Bounds on the pair-binding energy of a wheel with 6 spokes in the attractive Hubbard model

The seven sites have one orbital each, and the 12 bonds are 1–2–…–7, 1–6, 1–7, 2–7, 3–7, 4–7 and 5–7. The Hamiltonian is H = −t Σ hᵢⱼ + U Σ nᵢ↑nᵢ↓, where hᵢⱼ = Σσ (c†ᵢσ cⱼσ + h.c.) hops along a bond. Here t = 1 and U = −3, so energies are in units of t.

E(N) is the lowest energy of this finite lattice model with N electrons and any spin. We bound Δ = E(8) + E(6) − 2E(7).

Bounds are rounded outwards (lower ones down, upper ones up). Differences and percentages come from the printed numbers.

The one-electron levels are −3.646, −1 (twice), 1 (twice), 1.646 and 2, so seven free electrons leave an open shell, with one in the two orbitals at 1.

energy | N = 6 | N = 7 | N = 8 | second difference
free electrons | −11.292 | −10.292 | −9.292 | 0.000
least interaction energy | −9 | −9 | −12 | −3
best determinant found (upper bounds) | −15.255 | −15.680 | −17.001 | −0.896
Lanczos vector (upper bounds) | −16.048 | −16.346 | −17.873 | −1.229

The Lanczos vectors have spins 0, 1/2 and 0. To prove Δ < 0, a lower bound on E(7) must exceed the mean of its neighbours' upper bounds, −16.9605. For each N we minimize ⟨H⟩ over moments for which ⟨A†B⟩ is a positive semidefinite matrix and ⟨A†(Σnᵢ − N)⟩ = 0, averaging over the 12 permutations of the sites that preserve H, and verify the dual solution in interval arithmetic. For N = 7 every multiplet has a member with total Sᶻ = ½, so that is fixed too. Rung 0 draws A and B from 1, cᵢσ, nᵢ, nᵢ↑nᵢ↓, cᵢ↑cᵢ↓ and the spins Sᵢ, and each later rung adds a family, all together with adjoints, spin-rotated images and i ↔ j.

rung | added | most moments | seconds | E(6) ≥ | E(7) ≥ | E(8) ≥ | Δ ≥ | Δ ≤
0 | – | 49 | 0.1 | −20.292 | −19.292 | −21.292 | −8.892 | 4.663
1 | nᵢ↓cᵢ↑ on the 7 sites | 67 | 0.1 | −16.455 | −17.105 | −18.575 | −2.338 | 0.289
2 | c†ⱼ↓cᵢ↑cᵢ↓ on the 12 bonds | 161 | 0.2 | −16.424 | −17.021 | −18.501 | −2.233 | 0.121
3 | nᵢcⱼ↑ on the 12 bonds | 283 | 0.5 | −16.214 | −16.691 | −18.087 | −1.609 | −0.539
4 | c†c and cc on all 21 pairs (the D, Q and G conditions) | 409 | 1.0 | −16.149 | −16.537 | −17.963 | −1.420 | −0.847
5 | c†ₖ↓cᵢ↑cᵢ↓ on the 9 pairs i, k two bonds apart | 506 | 1.3 | −16.103 | −16.477 | −17.936 | −1.347 | −0.967
6 | nᵢcₖ↑ on the 9 pairs i, k two bonds apart | 553 | 1.8 | −16.092 | −16.454 | −17.930 | −1.330 | −1.013
7 | Sᶻᵢcⱼ↑ + S⁻ᵢcⱼ↓ on the 12 bonds | 772 | 4.0 | −16.082 | −16.439 | −17.916 | −1.306 | −1.043

Rung 3 is the first to prove Δ < 0, so no chemical potential makes N = 7 the ground state. Moving one electron between two separate copies that hold 7 each lowers their total energy by 1.043 to 1.306. Rung 5 shows that the determinants' −0.896 is too high. The last brackets on the three energies are 0.034, 0.093 and 0.043 wide, which makes that on Δ 0.263 wide, or 21% of the trial states' |Δ|.

Rung 7 gives these bounds when it is told less about the sector. With only the mean number fixed, it admits an equal mixture of 6 and 8 electrons, so no list of operators could prove Δ < 0.

rung 7 with | E(6) ≥ | E(7) ≥ | E(8) ≥ | Δ ≥ | Δ ≤
no condition on Sᶻ | −16.082 | −17.012 | −17.916 | −1.306 | 0.103
only ⟨Σnᵢ⟩ = N | −16.082 | −17.033 | −17.916 | −1.306 | 0.145

These are some of the last rung's uncertified moments, with the symmetry-averaged trial states' in brackets.

moment | N = 6 | N = 7 | N = 8
⟨n₁⟩ | 0.907 (0.907) | 1.077 (1.079) | 1.243 (1.246)
⟨n₇⟩ | 0.558 (0.556) | 0.541 (0.525) | 0.542 (0.527)
Σ⟨nᵢ↑nᵢ↓⟩ | 1.908 (1.880) | 2.336 (2.268) | 3.163 (3.144)

Around other electron numbers, rung 7 gives:

N | E(N) ≥ | E(N) ≤ | Δ ≥ | trial Δ | Δ ≤
3 | −9.460 | −9.459 | – | – | –
4 | −12.159 | −12.144 | 1.246 | 1.314 | 1.344
5 | −13.582 | −13.515 | −1.211 | −1.162 | −1.028
6 | −16.082 | −16.048 | 2.075 | 2.235 | 2.303
7 | −16.439 | −16.346 | −1.306 | −1.229 | −1.043
8 | −17.916 | −17.873 | 1.246 | 1.419 | 1.505
9 | −18.061 | −17.981 | −1.369 | −1.315 | −1.155
10 | −19.415 | −19.404 | 1.459 | 1.540 | 1.562
11 | −19.288 | −19.287 | – | – | –